Bazley's matrices for the lowest S state of two particles of masses 3 and 1 around a charge 10

In the continuum, with a fixed nucleus, in units of 1/10 bohr and 100 hartree,
H = p₁²/6 + p₂²/2 − 1/r₁ − 1/r₂ + 1/(10r₁₂).
Bound E, the bottom of the spectrum with L = 0 and even parity.

Final and intermediate bounds are rounded outwards (lower ones down, upper ones up), with their coefficients rounded in the safe direction. Gaps come from the printed bounds.

1. No repulsion. The lowest S levels Eₖ are −2 (1s1s), −13/8 (1s2s), −14/9 (1s3s) and −49/32 (1s4s), with the continuum at −3/2, so E ≥ −2. The radial functions, before normalizing, are
1s of particle 1: e^(−3r); 1s of particle 2: e^(−r); 2s of particle 2: (2 − r)e^(−r/2); 3s of particle 2: (27 − 18r + 2r²)e^(−r/3).

2. The matrix B of r₁₂. With x < y the two radii, r₁₂'s Legendre series contains (x²/(3y) + y)P₀. Call the radial integrals Dₖ. For example, particle 1's 1s cloud, spherically averaged, lies at a mean distance r + 1/(9r) − (1/(9r) + 1/6)e^(−6r) from a point at radius r.
B₁₁ = D₀ = 205/128
B₁₂ = D₀ ≈ −0.538737
B₂₂ = D₀ ≈ 6.02663
B₁₃ = D₀ ≈ −0.233340
B₂₃ = D₀ ≈ −1.84372
B₃₃ = D₀ ≈ 13.5120

3. Projecting the repulsion. On any span of these states, 1/(10r₁₂) ≥ B⁻¹/10 by Cauchy–Schwarz, while states outside it keep at least the next bare level. With 1s1s alone, B₁₁ ≤ 1.6016 gives E ≥ min(−2 + 1/(10·1.6016), −13/8) = −3879/2002 ≥ −1.93757.
For more states, let M = 10B + diag(1/(Eₖ − e)). By Sylvester's law of inertia, the projected operator has as many levels below e as there are Eₖ < e, less the number of M's negative pivots. Each M below comes from the rounded B, and its pivots have the same signs with the exact B.
With 1s2s added, at e = −1.93573, above one bare level, M ≈ [0.45627, −5.387370; −5.387370, 63.48453] has pivots 0.46, −0.13. So E ≥ −1.93573.
With 1s3s added, at e = −1.93526, above one bare level, M ≈ [0.56922, −5.387370, −2.333400; −5.387370, 63.48940, −18.43720; −2.333400, −18.43720, 137.7536] has pivots 0.57, 12.5, −3.16. So E ≥ −1.93526.
Likewise, at e = −1.60705, above two bare levels, M ≈ [13.47077, −5.387370, −2.333400; −5.387370, 4.55599, −18.43720; −2.333400, −18.43720, 154.5396] has pivots 13.5, 2.40, −2.11, so the second S level is at least −1.60705.

4. A trial state. Couple the orbitals e^(−13r) (s) and e^(−4r) (s), which have ⟨p²⟩ = 169 and 16, and ⟨1/r⟩ = 13 and 4.
The first has the potential 1/r − (1/r + 13)e^(−26r), which over the second's radial density 256r²e^(−8r) gives F⁰ ≈ 4 − 0.2214533 − 0.1693466 = 3.6092001.
Multiplying the exponents by t gives ⟨H⟩ ≤ 36.16667t² − 16.63907t, whose minimum at t ≈ 0.2300 proves E ≤ −1.91376.

Result: −1.93526 ≤ E ≤ −1.91376. Relative to the trial energy's rise above step 1, 0.08624, the gaps are 27.6% (one state), 25.5% (two states) and 24.9% (three states). A large basis gives −1.91417 (uncertified), 0.02109 above the lower bound and 0.00041 below the upper. Removing the outer particle within this sector takes between 41.3 and 43.6 hartrees.